The order of the low levels of LiH₂³⁺ (isosceles triangle with apex angle 90°, R = 0.8 bohr)

Two electrons move in the continuum around fixed nuclei: H(1) and H(2) are each a distance R from Li, at an angle of 90°, where R = 0.8. In atomic units Ĥ = h₁ + h₂ + 1/r₁₂, with h = −∇²/2 − 1/r_H(1) − 3/r_Li − 1/r_H(2). Energies omit the nuclear repulsion, 2·3/0.8 + 1/1.131 ≈ 8.384. The point group is C2v, with H(1) at (0, 0.57, −0.34), Li at (0, 0, 0.23) and H(2) at (0, −0.57, −0.34). Levels are numbered 1¹A₁, 2¹A₁, … in each sector. How much of their order can be proved?

Bounds are rounded outwards (lower ones down, upper ones up). Gaps come from the printed numbers.

The states of h below −1.02 are counted by the eigenvalues above 1 of its Birman–Schwinger kernel. Expanding that in 1518 Sturmians, with a bound on the rest, shows that eigenvalue number 15 is at most 0.891, so there are only 14: 7×a₁ + 3×b₂ + 3×b₁ + a₂. Gaussian orbitals |i⟩ approximate those, and 6×a₁ + 3×b₂ + 3×b₁ + a₂ more allow for correlation. Bounds on their residuals prove h ≥ Σ eᵢ|i⟩⟨i| − 1.02(1 − P), where P projects on all 27. These are the main ones used below, with their radius about the centre of charge, their mean inverse distance from each kind of centre (which shows where they sit) and their e:

orbital | √⟨r²⟩ | ⟨1/r_H(1)⟩ | ⟨1/r_Li⟩ | e
1a₁ | 0.574 | 1.31 | 3.02 | −7.028
2a₁ | 1.14 | 1.19 | 1.24 | −3.132
1b₂ | 1.16 | 1.23 | 1.08 | −3.086
1b₁ | 1.31 | 0.84 | 1.00 | −2.630
3a₁ | 1.7 | 0.65 | 0.94 | −2.303

Without repulsion a configuration has its bare energy, the sum of its e. A state with an electron outside P is only known to lie above −7.028 − 1.02 = −8.048, a ceiling on every bound from these orbitals. Bazley's projection restores part of the repulsion: by Cauchy–Schwarz, 1/r₁₂ is at least the operator that is (Q r₁₂ Q)⁻¹ on a set Q of configurations and 0 elsewhere, so that replacement lowers every level. Here Q holds all 729 products, and the true Ĥ in the same space gives upper bounds (21 s). Each gap is relative to the level's distance below the one-electron ion at −7.027.

level | leading configuration (uncertified) | its bare energy | lower | upper | gap
1¹A₁ | (1a₁)² 97% | −7.028 − 7.028 = −14.056 | −12.375 | −12.273 | 1.9%
1³A₁ | 1a₁ 2a₁ 98% | −7.028 − 3.132 = −10.160 | −9.300 | −9.286 | 0.62%
1³B₂ | 1a₁ 1b₂ 98% | −7.028 − 3.086 = −10.114 | −9.244 | −9.231 | 0.59%
2¹A₁ | 1a₁ 2a₁ 93% | −7.028 − 3.132 = −10.160 | −9.096 | −9.041 | 2.7%
1¹B₂ | 1a₁ 1b₂ 95% | −7.028 − 3.086 = −10.114 | −9.092 | −9.049 | 2.1%
1³B₁ | 1a₁ 1b₁ 97% | −7.028 − 2.630 = −9.658 | −8.851 | −8.839 | 0.66%
1¹B₁ | 1a₁ 1b₁ 93% | −7.028 − 2.630 = −9.658 | −8.752 | −8.724 | 1.6%
2³A₁ | 1a₁ 3a₁ 96% | −7.028 − 2.303 = −9.331 | −8.660 | −8.651 | 0.55%
3¹A₁ | 1a₁ 3a₁ 91% | −7.028 − 2.303 = −9.331 | −8.569 | −8.542 | 1.8%

The same calculation puts every other level at −8.048 or above, so exactly 5·1 + 4·3 = 17 states lie lower, counting each level's spin and spatial degeneracy. The proved order is 1¹A₁ < 1³A₁ < 1³B₂ < {2¹A₁, 1¹B₂} < 1³B₁ < 1¹B₁ < 2³A₁ < 3¹A₁, with overlapping enclosures in braces. Repulsion puts 1³B₂ below 2¹A₁, although 1a₁ 1b₂ starts 0.046 above 1a₁ 2a₁.

Separate Temple–Lehmann bounds with correlated Gaussians narrow 1¹A₁ to [−12.27952977, −12.27952539], 1³A₁ to [−9.289367, −9.289136], 1³B₂ to [−9.2340777, −9.2340268], 2¹A₁ to [−9.05073, −9.05042] and 3¹A₁ to [−8.54710, −8.54661].

Where one configuration makes up at least half of both a triplet and a singlet of the same symmetry, the best of these enclosures test Hund's rule. The means are those of the pure configuration in each spin:

configuration | levels | ⟨r₁₂⟩ | ⟨1/r₁₂⟩ | singlet − triplet | lower level
1a₁ 2a₁ | 1³A₁, 2¹A₁ | 1.29, 1.13 | 0.911, 1.23 | [0.238406, 0.238947] | triplet
1a₁ 1b₂ | 1³B₂, 1¹B₂ | 1.28, 1.12 | 0.917, 1.17 | [0.1420268, 0.1850777] | triplet
1a₁ 1b₁ | 1³B₁, 1¹B₁ | 1.37, 1.25 | 0.864, 1.05 | [0.087, 0.127] | triplet
1a₁ 3a₁ | 2³A₁, 3¹A₁ | 1.65, 1.60 | 0.715, 0.879 | [0.10390, 0.11339] | triplet